N-representability conditions along a potential curve: starting from 9 electrons in 6 orbitals of the radical COS[O] with its S–O4 bond stretched to 1.65 Å

We compare three geometries.
A. The radical CH₃O₂S (SMILES COS[O], with its heavy atoms numbered from the left), with its S–O4 bond stretched from 1.46 to 1.65 Å. Its heavy atoms lie in the xy plane.
B. The radical CH₃O₂S, with its S–O4 bond stretched from 1.46 to 2.20 Å. Its heavy atoms lie in the xy plane.
C. The radical CH₃O₂S, with its S–O4 bond stretched from 1.46 to 3.10 Å. Its heavy atoms lie in the xy plane.

We keep 9 electrons in 6 atom-centred combinations of ROHF/cc-pVDZ orbitals of the doublet, and freeze the other 32. They are 1 = s(O4), 2 = p(O4), 3 = sp(S→O4), 4 = sp(O4→S), 5 = pz(S), 6 = pz(O4). At B, 3 = p(S→O4) and 4 = p(O4→S). At C, 3 = p(S→O4) and 4 = p(O4→S).

H = Σ h_pq E_pq + ½ Σ (pq|rs)(E_pq E_rs − δ_qr E_ps), where E_pq = a_p†a_q + b_p†b_q, and a and b annihilate up and down electrons. Our bounds are for this finite model, defined by these rounded integrals, with h_pq = h_qp, (pq|rs) = (qp|rs) = (rs|pq) and all others zero. Repulsion integrals under 8 were replaced by their mean field. All energies are in millihartree. H leaves out the nuclear repulsion and the frozen electrons' energy, which change with the geometry, so only the gaps can be compared between geometries. Each integral is given at A/B/C.
h11 = −5596/−5515/−5326, h22 = −5118/−4876/−4656, h33 = −3551/−2926/−2349, h44 = −5654/−4996/−4570, h55 = −3020/−2638/−2279, h66 = −5196/−4968/−4727, h12 = 1/0/0, h13 = −201/−114/−24, h14 = −390/−263/−94, h23 = −5/−1/−1, h24 = −47/0/−1, h34 = −454/−135/−23, h56 = −76/−13/−6
(11|11) = 861/816/797, (11|22) = 722/753/760, (11|33) = 324/259/183, (11|44) = 705/739/733, (11|55) = 259/216/164, (11|66) = 747/774/776, (22|22) = 741/772/784, (22|33) = 367/270/184, (22|44) = 732/704/684, (22|55) = 287/225/165, (22|66) = 688/714/720, (33|33) = 562/504/463, (33|44) = 445/307/198, (33|55) = 457/435/421, (33|66) = 363/270/183, (44|44) = 956/808/737, (44|55) = 326/247/176, (44|66) = 751/722/697, (55|55) = 490/489/491, (55|66) = 288/226/165, (66|66) = 786/815/816
(12|12) = 125/149/154, (13|13) = 8/0/0, (14|14) = 71/132/146, (16|16) = 132/153/157, (23|23) = 10/0/0, (24|24) = 63/44/38, (26|26) = 37/39/40, (34|34) = 21/9/0, (35|35) = 39/30/26, (46|46) = 64/45/39
(11|13) = 39/15/0, (11|14) = −50/−41/−17, (11|24) = 10/0/0, (11|34) = −11/−12/−8, (11|56) = −13/−8/0, (22|13) = 18/10/0, (22|14) = 35/18/0, (22|24) = 11/0/0, (22|34) = 8/0/0, (33|13) = −29/−12/0, (33|14) = 40/42/24, (33|34) = 42/13/0, (33|56) = 10/0/0, (44|13) = 9/10/0, (44|14) = 88/60/17, (44|24) = 11/0/0, (44|34) = 26/0/0, (55|13) = −24/−12/0, (55|14) = 26/28/18, (55|34) = 15/0/0, (66|13) = 20/10/0, (66|14) = 34/18/0, (66|24) = 9/0/0, (66|56) = 0/−8/0
(12|23) = 11/0/0, (12|24) = 46/24/0, (13|14) = −14/−8/0, (14|34) = 12/11/0, (15|16) = −8/0/0, (16|35) = 10/0/0, (16|36) = 9/0/0, (16|46) = 47/24/0, (35|36) = 9/0/0, (35|46) = 12/0/0

We want one set of conditions that bounds the energy E of the lowest doublet well at all three geometries. Which are needed where? The variational 2-RDM (two-electron reduced density matrix) lower bound, or bootstrap, is a semidefinite program. Its unknowns are the one- and two-body moments (expectation values), and it minimizes ⟨H⟩ under conditions that the true state meets. The moments that it finds, the minimizer, need not be those of any state. They can be taken real, and averaged over spin rotations and the changes of orbitals' signs that leave H unchanged. For an open shell, averaging over rotations makes the program smaller but the bound weaker. We start with the sum rules ⟨N⟩ = 9, ⟨E_pq N⟩ = 9⟨E_pq⟩ and ⟨S²⟩ = ¾, and with ⟨O†O⟩ ≥ 0 for every O that removes two electrons (the P condition), adds two (Q) or moves one (G). At each step we try further conditions, going on to larger ones, up to a limit, if none gains much. We shortlist them by their results, and from that list keep the cheapest that lowers the largest gap at least nine tenths as much as the best.

For orbital 1, say, α1 = a1†a1, β1 = b1†b1, α1′ = 1 − α1, n1 = E11, m1 = 2 − n1, q1 = n1 − 1, S1 is its spin, and z1 and s1 project on zero and single occupation. Numbers are computed in floating point unless they are called proved. Proved bounds are rounded outwards. Unproved energies and gains can be off by 1 in their last digit, as we round them so that they add up. Working uses the printed numbers, an expectation value given without working uses the unrounded moments, and a 0 may be a small number rounded.

The upper bounds come from trial states. Their main configurations are given as the number of electrons in each orbital, with their weights rounded down.
At A, the lowest doublet eigenvector is at −25263.721, with 221121 36.1%, 220221 28.2%, 221112 17.8%, 222012 6.5%, 220212 5.5%, 222021 4.8%.
At B, the lowest doublet eigenvector is at −22971.722, with 221121 67.5%, 220221 21.5%, 222021 4.6%, 221112 3.1%, 222012 2.2%, 121221 0.31%.
At C, the lowest doublet eigenvector is at −21346.085, with 221121 96.2%, 220221 2.5%, 222021 0.74%, 121221 0.20%, 211221 0.19%, 221112 0.03%.

Step 1. P, Q and G leave gaps of 2.832, 8.207 and 5.424.

We look at A. We show a few of the moments, rounded, in units of 10⁻⁴. We mostly pick ones that differ a lot from the trial state's, or that a test below depends on.
moment | meaning | trial state | minimizer
m2m5 | holes in p(O4) times holes in pz(S) | 13 | 30
S3·S5 | spin correlation of sp(S→O4) and pz(S) | 14 | 51
S3·S6 | spin correlation of sp(S→O4) and pz(O4) | −209 | −364
S4·S6 | spin correlation of sp(O4→S) and pz(O4) | 193 | 333
E35² | a pair from pz(S) to sp(S→O4) | −246 | −372
E42² | a pair from p(O4) to sp(O4→S) | −181 | −240
E52² | a pair from p(O4) to pz(S) | 8 | 21
Against the trial state, the minimizer changes the terms of H that move no electrons by −4.88. Among the others, it saves most on moving a pair from pz(S) to sp(S→O4) (−0.49), then a pair from p(O4) to sp(O4→S) (−0.37), then a pair from sp(O4→S) to pz(O4) (−0.32).

To find the numbered tests, we scan thousands of simple inequalities at the minimizer, and pick a few that it breaks, favouring short ones with a large estimated gain.

(1) An orbital that is empty or doubly occupied acts as a spin ½ (Anderson's pseudospin), which adding a pair flips. W = ¼[(n2 − 1)(n5 − 1) + (E25² + E52²)] is a product of the pseudospins of p(O4) and pz(S). It is ¼ or −¾ if neither is singly occupied, and otherwise 0. So W ≤ ¼(1 − s5).
⟨¼(1 − s5) − W⟩ = ⟨¼ m2 + ½ z5 − ¼ m2m5 − ½ E52²⟩ = ¼(35) + ½(11) − ¼(30) − ½(21) = −3.75, which is impossible. The trial state gives 0.8. Mixing in 3.75/4.55 ≈ 82% of the trial state would repair it, so alone it can close at most that much of the gap.

We look at B.
moment | meaning | trial state | minimizer
m5 | holes in pz(S) | 592 | 1126
m5q6 | holes in pz(S) times excess electrons in pz(O4) | 572 | 954
S4·S5 | spin correlation of p(O4→S) and pz(S) | 3 | −159
S4·S6 | spin correlation of p(O4→S) and pz(O4) | 903 | 1180
E65 | an electron from pz(S) to pz(O4) | 1969 | 2315
Against the trial state, the minimizer changes the terms of H that move no electrons by −13.40. Among the others, it saves most on moving an electron from pz(S) to pz(O4) (−2.65), then an electron from s(O4) to p(O4→S) (−0.95).

Erdahl's T1 condition is ⟨O†O + OO†⟩ ≥ 0 for any sum O of products of three annihilators. The three-body terms cancel.
(2) This tests the spins and occupations of p(S→O4), p(O4→S) and pz(O4) with the T1 operators u = a3a4b6, v = a3b4a6 and w = b3a4a6, writing (u,v) for ⟨u†v + vu†⟩.
(u,u) = ⟨α3α4β6 + α3′α4′β6′⟩ = ⟨1 − α3 − α4 − β6 + α3α4 + α3β6 + α4β6⟩ = 10000 − 4400 − 5800 − 5412 + 201 + 2939 + 2612 = 140
(v,v) = ⟨α3β4α6 + α3′β4′α6′⟩ = ⟨1 − α3 − β4 − α6 + α3β4 + α3α6 + β4α6⟩ = 10000 − 4400 − 5800 − 5412 + 3610 + 2151 + 2612 = 2761
(w,w) = ⟨β3α4α6 + β3′α4′α6′⟩ = ⟨1 − β3 − α4 − α6 + β3α4 + β3α6 + α4α6⟩ = 10000 − 4400 − 5800 − 5412 + 3610 + 2939 + 3399 = 4336
(u,v) = ⟨−a4†b6†b4a6⟩ = 787
(u,w) = ⟨−a3†b6†b3a6⟩ = −788
(v,w) = ⟨−a3†b4†b3a4⟩ = −3410
For O = 3u − 2v − w, (O,O) = 9(140) + 4(2761) + 4336 − 12(787) − 6(−788) + 4(−3410) = −1716, which is impossible. The trial state gives 582. So alone it can close at most 1716/2298 ≈ 75% of the gap.

(3) X = m2 + m5 − q6, or 5 less the electrons in p(O4), pz(S) and pz(O4), takes integer values, so X² ≥ X.
⟨X⟩ = ⟨m2 + m5 − q6⟩ = 18 + 1126 − 824 = 320
⟨X²⟩ = ⟨1 + m2 + m5 + 2 z2 + 2 z5 − s6 + 2 m2m5 − 2 m2q6 − 2 m5q6⟩ = 10000 + 18 + 1126 + 2(7) + 2(30) − 9156 + 2(11) − 2(18) − 2(954) = 140
⟨½X(X − 1)⟩ = ½(140) − ½(320) = −90, which is impossible. The trial state gives 12.9.

We look at C.
moment | meaning | trial state | minimizer
s4 | p(O4→S) singly occupied | 9626 | 9225
S3·S4 | spin correlation of p(S→O4) and p(O4→S) | −5409 | −6700
S3·S6 | spin correlation of p(S→O4) and pz(O4) | −4181 | −2253
E43 | an electron from p(S→O4) to p(O4→S) | 3080 | 3519
E35² | a pair from pz(S) to p(S→O4) | −33 | −185
Against the trial state, the minimizer changes the terms of H that move no electrons by −1.18. Among the others, it saves most on moving an electron from p(S→O4) to p(O4→S) (−3.43).

(4) W = 3 S3·S4 − 5 S4·S6 vanishes unless p(O4→S) has an unpaired electron. If only orbital 3 has one too, W ≥ −9/4, and if only 6 has, W ≥ −5/4. If both have, W is −½ in the quartet and −3 or 4 in the doublets. So W ≥ −3 s4.
⟨3 s4 + 3 S3·S4 − 5 S4·S6⟩ = 3(9225) + 3(−6700) − 5(2129) = −3070, which is impossible. The trial state gives 895. So alone it can close at most 3070/3965 ≈ 77% of the gap.

T2 is like T1, but for products of a creator followed by two annihilators. Braces limit O to some orbitals. Three sets in braces give the orbitals for each of O's three factors. We can ask that a few orbitals have a positive reduced density matrix, with only the electron numbers and spins that the other orbitals can complete. Its higher moments are new unknowns, shared with any other condition on those orbitals.
A condition's cost is its number of Lagrange multipliers: one for an equation or inequality, and r(r + 1)/2 for each spin block with r rows, which makes 2034 for P, Q and G. Its gain is the rise in the bound when we add it and solve again.
To search for good orbitals for a type of condition, we estimate the gains of many choices at one geometry, solve with up to three of the most promising, and list the best at that geometry. Other candidates may just take the orbitals of a numbered test. In all we solve with 18 conditions, and list 11.
condition | cost | gain at A | gain at B | gain at C | largest gap
(1) alone | 1 | 0.051 | 0.000 | 0.000 | 8.207
(3) alone | 1 | 0.000 | 0.257 | 0.031 | 7.950
(2) alone | 1 | 0.000 | 0.362 | 0.222 | 7.845
(4) alone | 1 | 0.000 | 0.000 | 0.658 | 8.207
(3) for every choice of orbitals | 20 | 0.000 | 0.257 | 1.500 | 7.950
T2 on {2,5} | 39 | 0.015 | 0.001 | 0.000 | 8.206
T2 on {4,5} | 39 | 0.000 | 0.000 | 0.242 | 8.207
(4) for every choice of orbitals | 120 | 0.022 | 0.000 | 0.658 | 8.207
T1 on {3,4,5,6} | 220 | 0.038 | 1.062 | 1.008 | 7.145
density matrix of {3,4,5,6} | 297 | 1.499 | 6.613 | 5.085 | 1.594
T1 on {3,6}{3,5,6}{1,4,5,6} | 328 | 0.002 | 1.110 | 0.810 | 7.097
We keep the density matrix of {3,4,5,6}, and the gaps become 1.333, 1.594 and 0.339.

Step 2. The largest gap is at B.
moment | meaning | trial state | minimizer
m2 | holes in p(O4) | 7 | 118
q6 | excess electrons in pz(O4) | 572 | 739
s6 | pz(O4) singly occupied | 9426 | 9259
E31 | an electron from s(O4) to p(S→O4) | −132 | −49
E65 | an electron from pz(S) to pz(O4) | 1969 | 2033

We solve with 9 conditions, and list 5.
condition | cost | gain at A | gain at B | gain at C | largest gap
T2 on {2,5} | 39 | 0.000 | 0.000 | 0.000 | 1.594
density matrices of {1,2,4}, {1,3,4} and {1,4,6} | 210 | 0.207 | 0.258 | 0.032 | 1.336
T2 on {1,3,4}†{6}{1,3,4} | 216 | 0.046 | 0.146 | 0.000 | 1.448
density matrix of {1,3,4,5} | 297 | 0.731 | 1.235 | 0.102 | 0.602
T1 on {3,4}{1,3,4}{1,4,5,6} | 328 | 0.000 | 0.013 | 0.000 | 1.581
We keep the density matrix of {1,3,4,5}, and the gaps become 0.602, 0.359 and 0.237.

T2′ extends T2 by letting each of its two squares add its own single annihilators, on any of the same orbitals, to O.
The non-parallelity error, the largest gap less the smallest, has gone from 5.375 to 0.365. For comparison, P, Q and G would leave 2.353, 6.662 and 4.356 with all of T1 at a cost of 2695, or 0.170, 1.064 and 2.785 with all of T2′ at a cost of 30201.

For the member of the multiplet with Sz = S, which S₊ annihilates, instead of the average over rotations, P, Q and G alone would cost 5772 and leave an energy gap of 1.011 at A, 3.579 at B and 2.188 at C.

For the conditions that we kept, the Lagrange multipliers write H as a constant plus terms with nonnegative expectation values (a sum-of-squares certificate, too long to print). Rounding them and the trial states, checking in exact arithmetic and rounding the result outwards proves −25264.324 ≤ E(A) ≤ −25263.720, −22972.081 ≤ E(B) ≤ −22971.721 and −21346.323 ≤ E(C) ≤ −21346.085.
Evaluating the certificate in the trial state shows where the remaining gap at A is, rounded so as to add up: 0.005 in P, 0.092 in Q, 0.204 in G, 0.175 in the density matrix of {3,4,5,6} and 0.126 in the density matrix of {1,3,4,5}.